The saturation field of a spin-(½, 1) Heisenberg strip with two sites and two triangles per cell

Each cell n ∈ ℤ has spins aₙ and bₙ of lengths ½ and 1 (ħ = 1), and

H = H₀ − h Sᶻ_total, with H₀ = Σₙ [aₙ·bₙ + bₙ·aₙ₊₂ − aₙ·aₙ₊₁ + aₙ·aₙ₊₂].

Bracket h_sat, the least h at which the polarized state is a ground state.

Bounds and percentage ranges are rounded outwards (lower ends down, upper ends up), but values after ≈ are rounded to the nearest. Excesses come from the printed numbers.

The polarized state has ⟨H₀⟩ = 2 × 1/2 − 1/4 + 1/4 = 1 per cell. A magnon (one spin lowered by a step) of momentum k costs an eigenvalue of h + T, where the Hermitian matrix T has

T_aa = −2 − cos k + cos 2k, T_bb = −1, T_ab = 0.5√2 (1 + e^(−2ik)).

With u = cos k, det(h + T) = h² + 2u²h − uh − 4h − 4u² + u + 3. This is h(h − 3) at k = 0 and (h − 2)(h + 1) at k = π. Over all k, the largest root in h occurs at k ≈ 0.350π. Below it a magnon lowers the energy, so h_sat ≥ h₁ = (41 + √113)/16 ≈ 3.22688.

For each spin let ν = s − Sᶻ and β = S⁺/√(2s). Then, summing the quadratic form over sites, H = const + β†(h + T)β + V, with

V = Σₙ [ν(aₙ)ν(bₙ) + ν(bₙ)ν(aₙ₊₂) − ν(aₙ)ν(aₙ₊₁) + ν(aₙ)ν(aₙ₊₂) + (h − 1) ν(bₙ)(ν(bₙ) − 1)/2].

Magnons attract through ν(aₙ)ν(aₙ₊₁), so h₁ might not suffice.

N magnons that change H₀ by E prove h_sat ≥ −E/N. A site named twice is lowered twice. On Bloch sums of the magnon pairs a₁a₂, a₁b₂, a₁a₄ and b₁a₄ with momentum π, H₀ changes by [[−6, 0.5√2, 1, 0.5√2], [0.5√2, −3, 0.5√2, 0], [1, 0.5√2, −4, 0.5√2], [0.5√2, 0, 0.5√2, −3]], with lowest level at most −6.5141, so h_sat ≥ 3.2570, above h₁. Each row below limits the span from the first magnon to the last, in sites ordered a₁, b₁, a₂, …, which cramps the larger N.

N | greatest span | states | momentum | mean span | h_sat ≥ | above h₁?
2 | 48 | 97 | π | 2.9 | 3.3030 | yes
3 | 24 | 600 | 0.7π | 13.8 | 3.2515 | yes
4 | 12 | 644 | 0 | 10.0 | 3.0554 | no
5 | 8 | 404 | π | 7.7 | 2.4823 | no
6 | 6 | 144 | 0 | 5.7 | 1.6931 | no

The two magnons favour a₁a₂ (80%), a₁a₄ (13%) and a₁a₆ (1.9%), with the rest spread over other configurations.

From above, H is the sum of the translates of

K = (1/2) (a₁·b₁ + a₂·b₂) + b₁·a₃ − (1/2) (a₁·a₂ + a₂·a₃) + a₁·a₃ − h[(1/3) (aᶻ₁ + aᶻ₂ + aᶻ₃) + (1/2) (bᶻ₁ + bᶻ₂)],

whose polarized state lies below all its states with 1, 2, 3 and 4 magnons beyond h ≈ 5.0763, 3.491, 2.547 and 1.655 respectively (no larger number needs more than the highest of these), so h_sat ≤ 5.077. Longer runs of sites, and added terms that cancel between translates, give these upper bounds:

best cluster tried of each length | equal shares | best terms added | excess over 3.3030 | time
a₁…a₃ | 5.077 | 3.50001 | 6.0% | 0.09 s
b₁…a₄ | 3.75001 | 3.50001 | 6.0% | 0.1 s
a₁…a₄ | 4.210 | 3.50001 | 6.0% | 0.4 s

So 3.3030 ≤ h_sat ≤ 3.50001, which exceeds h₁ by 2.3 to 8.5%. The lower bound comes from the row with N = 2 and greatest span 48, and the upper from the row a₁…a₃, by separate certificates that are not printed.

With coupling g on aₙ·bₙ + bₙ·aₙ₊₂ + aₙ·aₙ₊₂, and 2, 3 and 4 magnons kept within spans of only 32, 16 and 10 sites, which can understate or hide their binding:

g | h₁ | reached at | from 2 to 4 magnons | best upper bound on a₁…a₄
0.25 | 0.75 | k = 0 | not needed | 0.7501
0.5 | 1.5 | k = 0 | not needed | 1.5001
1.5 | (97 + √697)/24 ≈ 5.1417 | k ≈ 0.409π | 5.2516 (N = 2) | 5.5001
2 | (177 + 3√281)/32 ≈ 7.1028 | k ≈ 0.434π | 7.2153 (N = 2) | 7.5001
3 | 11.0663 | k ≈ 0.458π | 11.1665 (N = 2) | 11.5001